Ground-state phase diagram of the hard-core lattice gas on the checkerboard lattice

The infinite checkerboard lattice consists of the integer points (x, y) with x + y odd, with metric R² = x² + y². Only symmetries that also keep the grid of points with x and y both even count. Each site has an occupation n = 0 or 1, and H = Σ V nᵢnⱼ − Σ μ nᵢ, counting each pair once, with couplings labelled by symmetry class. No two particles may form a pair of class 1.

class | R² | example | pairs per site
1 | 2 | (1,0) to (0,1) | 2
2 | 4 | (−1,0) to (1,0) | 1
2′ | 4 | (0,1) to (2,1) | 1
4 | 10 | (3,0) to (0,1) | 4

Bound the ground-state energy per site, E₀, for all real V₂, V₂′, V₄ and μ.

With spatial averages θ = ⟨n⟩ and P = ⟨nᵢnⱼ⟩, the energy per site is E = −μθ + V₂P₂ + V₂′P₂′ + 4V₄P₄. An inequality that holds in every state of a small cluster can be averaged over all the cluster's symmetry images. That makes it a linear constraint on these moments in any configuration, periodic or not. Below, a, b, c, … are the values on a cluster's sites, in order, and brackets give the classes of their pairs.

On the triangle a (1,0), b (3,0), c (0,1) [ac excluded; ab in class 2; bc in 4], the integer N = a−b+c has ⟨N⟩ = θ and ⟨N²⟩ = 3θ − 2P₂ − 2P₄, so N(N−1) ≥ 0 gives L₁ = θ − P₂ − P₄ ≥ 0.
On the triangle a (1,0), b (−2,1), c (0,1) [ac excluded; bc in 2′; ab in 4], (a−b+c)(a−b+c−1) ≥ 0 gives L₂ = θ − P₂′ − P₄ ≥ 0.
On a (0,−1), b (1,0), c (3,0), d (0,1) [ab, bd excluded; ad, bc in 2; ac, cd in 4], N = a+b−c+d has ⟨N⟩ = 2θ and ⟨N²⟩ = 4θ − 4P₄, so N(N−1) ≥ 0 gives L₃ = θ − 2P₄ ≥ 0.
On the square a (1,0), b (0,1), c (2,1), d (1,2) [ab, ac, bd, cd excluded; ad, bc in 2′], N = a+b+c+d has ⟨N⟩ = 4θ and ⟨N²⟩ = 4θ + 4P₂′, so (N−1)(N−2) ≥ 0 gives L₄ = 1 − 4θ + 2P₂′ ≥ 0.
On the square a (0,−1), b (−1,0), c (1,0), d (0,1) [ab, ac, bd, cd excluded; ad, bc in 2], N = a+b+c+d has ⟨N⟩ = 4θ and ⟨N²⟩ = 4θ + 4P₂, so (N−1)(N−2) ≥ 0 gives L₅ = 1 − 4θ + 2P₂ ≥ 0.

These, with the obvious P₂ ≥ 0, P₂′ ≥ 0 and P₄ ≥ 0, enclose a polytope with 9 vertices. As E is linear, its least value at a vertex bounds E₀ from below.

vertex | k with Lₖ = 0 | θ | P₂ | P₂′ | P₄ | E
I | 1, 2, 4, 5 | 1/2 | 1/2 | 1/2 | 0 | (V₂ + V₂′ − μ)/2
II | 1, 2, 3 | 0 | 0 | 0 | 0 | 0
III | 1, 4 | 1/4 | 1/4 | 0 | 0 | (V₂ − μ)/4
IV | 2, 5 | 1/4 | 0 | 1/4 | 0 | (V₂′ − μ)/4
V | 4, 5 | 1/4 | 0 | 0 | 0 | −μ/4
VI | 1, 2, 3, 4, 5 | 1/3 | 1/6 | 1/6 | 1/6 | (V₂ + V₂′ + 4V₄ − 2μ)/6
VII | 3, 4, 5 | 1/4 | 0 | 0 | 1/8 | (2V₄ − μ)/4
VIII | 1, 3, 4 | 1/4 | 1/8 | 0 | 1/8 | (V₂ + 4V₄ − 2μ)/8
IX | 2, 3, 5 | 1/4 | 0 | 1/8 | 1/8 | (V₂′ + 4V₄ − 2μ)/8

Periodic structures realize these:
I: particles only where x ≡ 1 mod 2 (2-site cell).
II: the empty lattice.
III: particles only where y ≡ 0 mod 4 (4-site cell).
IV: particles only where y ≡ 1 mod 4 (4-site cell).
V: particles only at (1,0), with periods (2,2), (2,−2) (4-site √2×√2 cell).
VI: particles only where y ≡ 0 mod 3 (6-site cell).
VII: particles only where 3x + y ≡ 1 mod 8 (8-site cell).
VIII: particles only at (0,−1), (3,0), (0,1), (1,4), with periods (4,4), (4,−4) (16-site 2√2×2√2 cell).
IX: particles only at (3,0), (−2,1), (0,1), (3,2), with periods (4,4), (4,−4) (16-site 2√2×2√2 cell).

As all 9 are realized, the bound is always exact. A realized vertex is a ground state wherever no adjacent vertex (in brackets) is lower, for example:
VII: μ ≥ 2V₄ (II), V₄ ≤ 0 (V), 2V₂ + 2V₂′ + 2V₄ ≥ μ (VI), V₂ ≥ 0 (VIII), V₂′ ≥ 0 (IX).
VIII: 2μ ≥ V₂ + 4V₄ (II), V₂ ≥ 4V₄ (III), V₂ + 4V₂′ + 4V₄ ≥ 2μ (VI), V₂ ≤ 0 (VII).
IX: 2μ ≥ V₂′ + 4V₄ (II), V₂′ ≥ 4V₄ (IV), 4V₂ + V₂′ + 4V₄ ≥ 2μ (VI), V₂′ ≤ 0 (VII).

The last table starts from the box in which each moment has its own range, and admits the Lₖ by cluster size. It counts the region's vertices and those that a structure realizes. The searches whose results were kept took under 0.01 s, with candidate clusters and inequalities already listed.

inequalities | vertices | realized | relative volume
none | 16 | 1 | 1680
up to 3 sites | 6 | 1 | 140
up to 4 sites | 9 | 9 | 1.00